Onsager's bound for 127 line charges in a round harmonic trap

127 classical line charges (or point vortices) move in a plane, each of charge q = 1. A pair at distance r has the energy −qq′ ln r, and the trap gives each particle ρ²/2, where ρ is its distance from the centre. Enclose the lowest energy E₀.

Bounds are rounded outwards (lower ones down, upper ones up). Gaps come from the printed bounds.

Onsager's idea is to smear each charge over a disc of radius a. By Newton's theorem that can only lower the repulsions, and it adds the self-energy q²(1/8 − ½ ln a). The result is a charged fluid, whose energy is convex in its density, so it can't lie below the fluid's equilibrium.

The fluid. A layer that encloses the charge y balances at ρ² = y, and adds (y/2)(1 − ln y) per unit charge, whose integral is y²(3/8 − ¼ ln y). Here y runs from 0 to 127, so ρ runs from 0 to 11.2694 and the energy is −13484.5984.

Smearing also raises a particle's trap energy by (1/4)qa². The two costs are least at a² = q, when the disc has the fluid's density, and then total q²(3/8 − ½ ln a). So a = 1, and with the unrounded a each particle costs 0.375. Subtracting 47.6250 gives E₀ ≥ −13532.224.

The best of 300 numerical descents gives −13532.224 ≤ E₀ ≤ −13531.792. Its particles lie at these ρ:
fluid | crystal | 2a | median distance to the nearest particle
0.00–11.27 | 127 at 0.00–10.48 | 2.00 | 1.80

Overlapping discs account for 16.3% of the gap (uncertified, from unrounded values): 246 pairs within 2.00, the closest at 1.70. The rest is the smeared crystal's energy above the fluid's. Relative to Σq² = 127, the gap is 0.34%. Other shapes, each at its best size, do no better:
smearing | lower bound | gap
hollow rings | −13538.36 | 5.2%
Gaussian clouds | −13534.68 | 2.3%